Bound states of a waveguide junction with four leads

← A · · ↑ · ·
· B C D E F ·
← G H · · I →

A to I are unit squares. Each arrow continues its row or column to infinity. With hard walls, bound the eigenvalues λₙ of −∇² below the continuum.

Bounds are rounded outwards (lower ones down, upper ones up). Gaps and binding energies come from the printed numbers.

The leads are 1 wide, so the continuum's edge is π² = 9.869604. Cutting off the leads and separating these pieces, with Neumann conditions on all sides that aren't entirely wall, can only lower any level that lies below the edge:

piece | size | hard on | levels/π²
ABG | 1×3 | bottom, top | 0 + (1/3)² = 1/9; 0 + (2/3)² = 4/9; too high: 0 + 1 = 1
CH, FI | 1×2 | bottom, top | 0 + (1/2)² = 1/4; too high: 0 + 1 = 1
D | 1×1 | bottom, top | too high: 0 + 1 = 1
E | 1×1 | bottom | 0 + (1/2)² = 1/4; too high: 1 + (1/2)² = 5/4

With five values below 1, at most five levels lie there. Hard walls around BCGH (2×2, with 1/2) prove at least one.

Cut each lead off. A hard wall at the cut raises the levels. A Robin wall with the coefficient κ = √(t − ε), where t is that lead's threshold, can only lower any level that lies below the energy ε. With ε at the edge, finite elements (Lehmann–Goerisch from below, Ritz from above) bracket the count:

lead kept, in widths | Robin levels ≥ | hard levels ≤ | count | time
0 | 4.050, 6.256, 8.074, 8.197, 8.763, 12.02 | 4.490, 9.333, 9.994 | 2 to 5 | 0.3 s
1/2 | 4.275, 7.285, 8.717, 8.847, 9.137, 11.47 | 4.311, 7.836, 9.326, 9.515, 10.15 | 4 to 5 | 0.4 s
3/2 | 4.292, 7.512, 8.926, 9.048, 9.320, 10.60 | 4.294, 7.539, 9.015, 9.148, 9.497, 11.68 | 5 | 0.5 s

Putting ε at each level gives the lower bounds below, and trial tails that decay at the rate κ give the upper ones. Binding is the edge minus the upper bound.

n | κ | lower | upper | binding/edge | gap/binding
1 | 2.361 | 4.29317 | 4.29320 | 56.5% | 0.00054%
2 | 1.53 | 7.52555 | 7.52582 | 23.7% | 0.012%
3 | 0.9495 | 8.96747 | 8.96764 | 9.14% | 0.019%
4 | 0.8806 | 9.09360 | 9.09376 | 7.86% | 0.021%
5 | 0.6923 | 9.38993 | 9.39013 | 4.86% | 0.042%

So exactly five levels lie below the edge. The maps give the trial probabilities in percent (uncertified), with the sign of ψ, or ± where both signs matter.

n = 1, with 1% in the leads:
 1  ·  ·  ·  ·
27 26  1 <1 <1
24 20  ·  · <1

n = 2, with 13% in the leads:
 <1   ·   ·   ·   ·
 <1  <1  +7 +48 +23
 <1  <1   ·   ·  +9

n = 3, with 21% in the leads:
+40   ·   ·   ·   ·
+22  ±4  −2  <1  +1
 −2  −7   ·   ·  +1

n = 4, with 22% in the leads:
 −2   ·   ·   ·   ·
 ±2 −14 −10  −5  +8
+18  ±1   ·   · +18

n = 5, with 34% in the leads:
 <1   ·   ·   ·   ·
 ±2 +14  ±2  −8  +4
−16  +3   ·   · +17